Gap of a valence-bond solid of spin 3

An infinite chain of sites A of spin 3 has H = Σhᵢ, with h = P(4) + 2P(5) + 3P(6) on each bond, where P(J) projects two neighbours on total spin J. Bound the bulk gap Δ.

All bounds are rounded outwards (lower ones down, upper ones up). The percentage width comes from the printed bounds, as do the percentages after “at least”, which are rounded down.

The ground state Ω has n = 3 spin-½ singlets on AA, which caps J at 3, and is unique by the AKLT argument. With x = Sᵢ·Sᵢ₊₁:
AA: J = 0, 1, 2, 3, 4, 5, 6 has x = −12, −11, −9, −6, −2, 3, 9, so h = (x + 12)(x + 11)(x + 9)(x + 6)(35x² − 497x + 1836)/7484400

Upper bounds. The single mode ΣuᵢSᵢᶻΩ is orthogonal to Ω. Sᵢᶻ raises a bond's total spin J by at most 1, so the bond costs K|uᵢ − uᵢ₊₁|², with K the product of the top J's probability, the mean squared matrix element and the first penalty. Correlations are ⟨SᵢᶻSⱼᶻ⟩ = (Sᵢ+1)(Sⱼ+1)/3 times −n/(n+2) for each bond between.
bond | J: probability | squared element | K | −n/(n+2)
AA | 0: 1/7, 1: 12/35, 2: 12/35, 3: 6/35 | 3 → 4: 11/7 | 66/245 | −3/5
For uᵢ = (−1)ⁱ a cell has energy 264/245 and squared norm 20, so Δ ≤ 66/1225. Optimizing a plane wave that alters Ω's matrix-product tensors on 1, 2, 3 sites (12, 76, 460 parameters, 3 s) gives Δ ≤ 66/1225, 0.0337, 0.0317 at a phase per cell of π. On 2 sites, waves with Sᶻ = 0, 1, 2 give 0.0337, 0.0337, 0.0914.

On three sites the penalized spins of the two bonds overlap by 6j symbols. The lowest sectors of h₁ + h₂ with several states in which both bonds can be penalized:
sites | total spin | bond spins | overlaps | least nonzero level
AAA | 1 | 4 × 4 | [[3/14]] | 11/14
AAA | 2 | 4,5 × 4,5 | [[1/2,1/7], [1/7,1/42]] | (294E² − 721E + 275)(294E² − 1043E + 891) = 0, E = 0.4724
AAA | 3 | 4,5,6 × 4,5,6 | [[97/154,17√11/154,3√13/154], [17√11/154,3/28,√143/924], [3√13/154,√143/924,1/924]] | 0.1953
AAA | 4 | 4,5,6 × 4,5,6 | [[9/22,13√429/462,√195/66], [13√429/462,23/84,√55/132], [√195/66,√55/132,1/132]] | (12936E³ − 64946E² + 79027E − 3146)(12936E³ − 90286E² + 190383E − 110110) = 0, E = 0.04119
AAA | 5 | 4,5,6 × 4,5,6 | [[−23/154,2√11/11,3√10/22], [2√11/11,1/2,√110/66], [3√10/22,√110/66,1/33]] | (462E² − 2337E + 2756)(462E³ − 3207E² + 6014E − 2002) = 0, E = 0.4221
AAA | 6 | 4,5,6 × 4,5,6 | [[−13/22,1/√22,3√6/11], [1/√22,2/3,2√33/33], [3√6/11,2√33/33,1/11]] | (66E² − 329E + 334)(66E² − 463E + 756) = 0, E = 1.419
AAA | 7 | 4,5,6 × 4,5,6 | [[3/11,−2√11/11,2√17/11], [−2√11/11,1/2,√187/22], [2√17/11,√187/22,5/22]] | (22E − 89)(22E² − 175E + 326) = 0, E = 2.977
AAA | 8 | 5,6 × 5,6 | [[−1/2,√3/2], [√3/2,1/2]] | 9/2
Over all sectors, listed or not, the nonzero levels are at least 0.0411 on AAA. As H² ≥ Σ(hᵢ + hᵢ₊₁)² − Σhᵢ², and h² is at most its largest weight times h, H² ≥ γH holds with γ = 0.0411 + 0.0411 − 3, which is not positive.

Lower bounds. Let εₘ be the least nonzero level of m consecutive terms with open ends. Terms more than 1 apart commute, so their products are ≥ 0, and ‖h‖ ≤ 3. Squaring the block and adding its translates, as Knabe did, then gives Δ ≥ (mεₘ − 3)/(m − 1), which no length below makes positive. More flexibly, a semidefinite program makes Σᵢⱼhᵢhⱼ/(m − |i − j|) − γΣhᵢ/m + Y⊗1 − 1⊗Y ≥ 0 on the block, where Y acts on the excited states of m − 1 terms, within each total spin. Over all translates Y cancels and only distant products are missing, so H² ≥ γH and Δ ≥ γ.
m | largest matrix | εₘ ≥ | its total spin | unknowns in Y | γ | seconds
2 | 7 | 0.0411 | 4 | 3 | fails (≈ −1.3) | 0.2
3 | 33 | 0.0379 | 1 | 90 | fails (≈ −0.13) | 0.3
4 | 189 | 0.0372 | 4 | 2893 | 0.0191 | 11

What mattered at m = 4. Each version of that inequality is limited by a worst block state (uncertified), whose products at distance 0, 1, … add up to about the best γ, in units of its energy. With Y = 0 it has 17, 33, 33, 17% of its energy on successive terms, whereas Y forces equal shares.
version | % of its energy in the leading parts of h | products by distance | γ
Y = 0 | P(4): 79, P(5): 20, P(6): 1 | 1.222, −1.721, 0.235, 0.004 | none
no products beyond distance 1 | P(4): 68, P(5): 30, P(6): 2 | 1.339, −1.779 | none
full | P(4): 83, P(5): 16, P(6): 1 | 1.1713, −1.3888, 0.2329, 0.0036 | 0.0191

So 0.0191 ≤ Δ ≤ 0.0317, a width of 40% of the upper bound. The bound from the best explicit u above is too high by at least 69%. The level ε₄ exceeds Δ by at least 17%.